One electron on the bare nuclei of C₃H₃NS (SMILES N#C/C=C/S)

The 8 nuclei of C₃H₃NS are fixed by this idealized Z-matrix, in bohr and degrees:
N1
C2 N1 2.2
C3 C2 2.7 N1 180
C4 C3 2.55 C2 122
S5 C4 3.25 C3 121 C2 180
H6 C3 2.05 C2 117 C4 180
H7 C4 2.05 C3 121 C2 0
H8 S5 2.55 C4 99 C3 180
One nonrelativistic electron in ℝ³ has H = −½Δ − Σ Zᵢ/rᵢ in atomic units. We enclose the deepest levels of this ion, C₃H₃NS⁴³⁺.

Bounds are rounded outwards (lower ones down, upper ones up). Percentages come from the printed numbers.

Near a nucleus Z, the other 7 attract by Φ + U₁ + U₂ + …, where the multipole Uₗ has the angular mean square (Mₗrˡ)²/(2l+1), so M₁ is the field. Its 1s level should be near e = −Z²/2 − Φ. Distances are shown rounded, but all sums use them unrounded.
S5: Φ = 7/9.73 + 6/7.60 + 6/5.06 + 6/3.25 + 1/5.38 + 1/4.58 + 1/2.55 ≈ 5.337, so e ≈ −133.337. The fields, 0.57 from C4, 0.23 from C3, 0.15 from H8, 0.10 from C2 and 3 more, combine to M₁ = 0.993; M₂ = 0.225 and M₃ = 0.072.

Cutting space into disjoint balls and their exterior, with Neumann conditions, lowers every level. For a nucleus alone in a ball of radius d, the slopes of hydrogen's regular s and p solutions at Zd give floors, in units of Z²: S (d = 1) has its first two levels above −0.501×256 and −0.126×256; N (d = 0.7) has no level under −0.508×49; C (d = 0.7) has no level under −0.522×36; H (d = 0.6) has no level under −2.557. In S5's ball the others attract by at most Σ Z/(distance − 1) ≈ 7/8.73 + 6/6.60 + 6/4.06 + 6/2.25 + 1/4.38 + 1/3.58 + 1/1.55, which rounds up to 7.1. The exterior's potential is harmonic, so it is lowest on some ball's surface. For each ball, here are that attraction, the floors under its first two levels, and the floor under the potential on its surface.
ball | others | first | second | surface
N1 | 8.7 | −33.6 | – | −18.7
C2 | 12.2 | −31.0 | – | −20.8
C3 | 12.8 | −31.6 | – | −21.4
C4 | 13.6 | −32.4 | – | −22.2
S5 | 7.1 | −135.4 | −39.4 | −23.1
H7 (the worst H) | 12.9 | −15.5 | – | −14.6
So at most one level lies under ρ = −39.4, set by S5's second level, and the ground energy is at least −135.4, against −968 for the united atom. The balls tried give no ρ a full hartree above the 1s levels of C and N, so those aren't enclosed.

With that count, Temple's lower bound lies about σ²/(−39.4 − e) under the energy of a trial function with variance σ². A plain 1s has σ² ≈ M₁²/Z² + 9M₂²/2Z⁴ + 45M₃²/Z⁶. The factor 1 + Σ Uₗ(1/(lZ²) + r/((l+1)Z)), over l ≤ L, cancels those multipoles and gains about 9M₁²/4Z⁴ + 15M₂²/2Z⁶ + 525M₃²/8Z⁸.
S5: σ² ≈ 0.993²/256 + 0.225²/14564 + 0.072²/372827 ≈ 0.0039, and with every remainder bounded it is at most 0.0039, costing 0.0039/93.9 = 4.2×10⁻⁵. Polarizing gains 3.4×10⁻⁵ + 2.3×10⁻⁸ + 7.9×10⁻¹¹, and leaves σ² ≤ 3.8×10⁻⁶, 2.4×10⁻⁸, 8.4×10⁻⁹ for L = 1, 2, 3.

Temple's and Ritz's bounds take 90 ms of interval arithmetic. The table has the level's enclosure without polarization, its widths before rounding as L grows, and the best enclosure.
level | near | L=0 | widths at L=1, 2, 3 | best | width/Φ
1 | S5 | [−133.337146, −133.337104] | 4×10⁻⁸, 2×10⁻¹⁰, 9×10⁻¹¹ | [−133.337138141, −133.337138140] | 2×10⁻⁸%

To more digits S5's e is in [−133.3371043, −133.3371042], so level 1 lies between 3.38×10⁻⁵ and 3.40×10⁻⁵ below it. The balls' −135.4 was 1.5% too low.